Bounds on the inversion barrier of GeH₂F

GeH₂F has the mirror plane yz, with z pointing from Ge to F and the GeH₂ bisector tilted by ω from −z towards +y. The geometries, and the symmetries whose lowest states are wanted, are (each labelled in its own group):
ω | Ge–H | Ge–F | ∠HGeH | state | configuration
0° | 1.51 Å | 1.75 Å | 134° | ²B₂ in C₂v | 10a₁² 4b₁² 4b₂² 11a₁² 5b₁² 5b₂¹
20° | 1.53 Å | 1.75 Å | 126° | ²A′ in Cs | 13a′² 5a″² 14a′² 15a′² 6a″² 16a′¹
61° | 1.56 Å | 1.76 Å | 112° | ²A′ in Cs | 13a′² 5a″² 14a′² 15a′² 6a″² 16a′¹

At each geometry Ĥ is the Coulomb Hamiltonian of 11 electrons (32 more are frozen) in 9 orbitals: the highest occupied orbitals of restricted Hartree–Fock in cc-pVTZ, and the virtual combinations that complete the STO-3G space by largest overlap. Its rounded integrals define a finite-basis problem, not the continuum one. Bound the energy differences, in mEh, from k Lanczos steps on each Hartree–Fock (HF) determinant. Bounds are rounded outwards. Widths are taken from the printed bounds; other table entries, intermediate steps and diagnostics use unrounded values.

As exceptions, Ritz differences, bounds on differences and percentages based on them come from bounds that are already rounded. The percentage after “at least” is rounded down.

Count each spectrum from its own HF energy (−2176.042 Eh at 61°), so that the first Lanczos element is a₁ = 0. Later diagonal elements are a_k, and off-diagonal ones b_k. β is the second level rounded down, proved by an untimed Cholesky factorization of the whole matrix with its lowest state lifted. Percentages are the largest uncertified weights of excitations.
ω | HF energy | states | second level | β | largest part of b₁² | b₁ | a₂ | b₂
0° | 30.98997 | 1496 | 86% 4b₂ → 5b₂ | 327 | 10% 11a₁ 5b₁ → 12a₁ 6b₁ | 229.90 | 1367.42 | 566.44
20° | 21.04626 | 3048 | 86% 16a′ → 17a′ | 191 | 8.2% 15a′ 6a″ → 17a′ 7a″ | 225.85 | 1383.46 | 565.27
61° | 0 | 3048 | 79% 15a′ → 16a′ | 264 | 10% 6a″² → 18a′² | 220.21 | 1388.07 | 559.89

The lowest Ritz value U is an upper bound, and Temple's U − σ²/(β − U) a lower one. Lehmann's, the best from the same moments, is the lowest level after adding the diagonal element that makes β an eigenvalue. Take k = 2. At 61°, U = 1388.07/2 − √(1388.07²/4 + 220.21²) ≈ −34.10, with the residual σ = 559.89×34.10/√(220.21² + 34.10²) = 85.68, so Temple gives −34.10 − 85.68²/298.10 ≈ −58.8. Lehmann's extra element is 264 + 559.89²/(1388.07 − 264 + 220.21²/264) = 503.7, which gives −55.0. At 0°, U = 1367.42/2 − √(1367.42²/4 + 229.90²) ≈ −37.62, with the residual σ = 566.44×37.62/√(229.90² + 37.62²) = 91.47, so Temple gives −37.62 − 91.47²/364.62 ≈ −60.6. Lehmann's extra element is 327 + 566.44²/(1367.42 − 327 + 229.90²/327) = 593.9, which gives −56.8.

To enclose the difference between 0° and 61° (uncertified, 26.09), start from that of the HF energies, add a bound on the first one's correlation energy, and subtract the opposite bound on the second's. The correlation energies shown use Lehmann's bound:
k | ms | correlation, 61° | correlation, 0° | Ritz difference (no bound) | Temple | Lehmann | width/difference
1 | 16 | [−183.7, 0] | [−161.7, 0] | 31.0 | [−130.8, 214.7] | [−130.8, 214.7] | 13
2 | 31 | [−55.0, −34.0] | [−56.8, −37.6] | 27.4 | [4.3, 52.2] | [8.1, 48.4] | 1.5
3 | 46 | [−42.4, −37.0] | [−46.6, −41.2] | 26.79 | [18.6, 34.4] | [21.3, 32.2] | 0.42
4 | 60 | [−39.6, −37.6] | [−44.4, −42.3] | 26.29 | [22.2, 29.7] | [24.1, 28.3] | 0.16
6 | 91 | [−38.47, −38.07] | [−43.30, −42.98] | 26.08 | [25.47, 26.95] | [25.75, 26.48] | 0.028
8 | 120 | [−38.249, −38.165] | [−43.142, −43.084] | 26.07 | [25.952, 26.285] | [26.012, 26.155] | 0.0055
10 | 160 | [−38.215, −38.190] | [−43.110, −43.100] | 26.08 | [26.057, 26.157] | [26.069, 26.105] | 0.0014

Against the uncertified −38.21 and −43.10, the printed upper bounds at k = 4 are off by 0.61 and 0.8, which cancel to 0.19 in their difference. In the enclosure they add, along with Lehmann's 1.39 and 1.3, to 4.1 before its own rounding. The first row to prove that 0° lies above 61° is k = 2. Correlation within this space lowers the difference by at least 15%.

ω | largest weights (uncertified) | correlation, k = 10 | above 61° | kJ/mol | CCSD(T), kJ/mol
0° | 96% ROHF | [−43.110, −43.100] | [26.069, 26.105] | [68.44, 68.54] | 64.5
20° | 96% ROHF | [−40.570, −40.538] | [18.666, 18.724] | [49.00, 49.16] | 49
61° | 97% ROHF | [−38.215, −38.190] | 0 | 0 | 0

No other symmetry of the same spin in this space falls below these bounds. So in this model any path from 61° through the 0° geometry climbs at least 68.44 kJ/mol; other paths are not bounded. The last column, uncertified, correlates the valence electrons in all of cc-pVTZ. It puts 0° 5.8% below the middle of its interval, an effect of the small space that the bounds do not cover.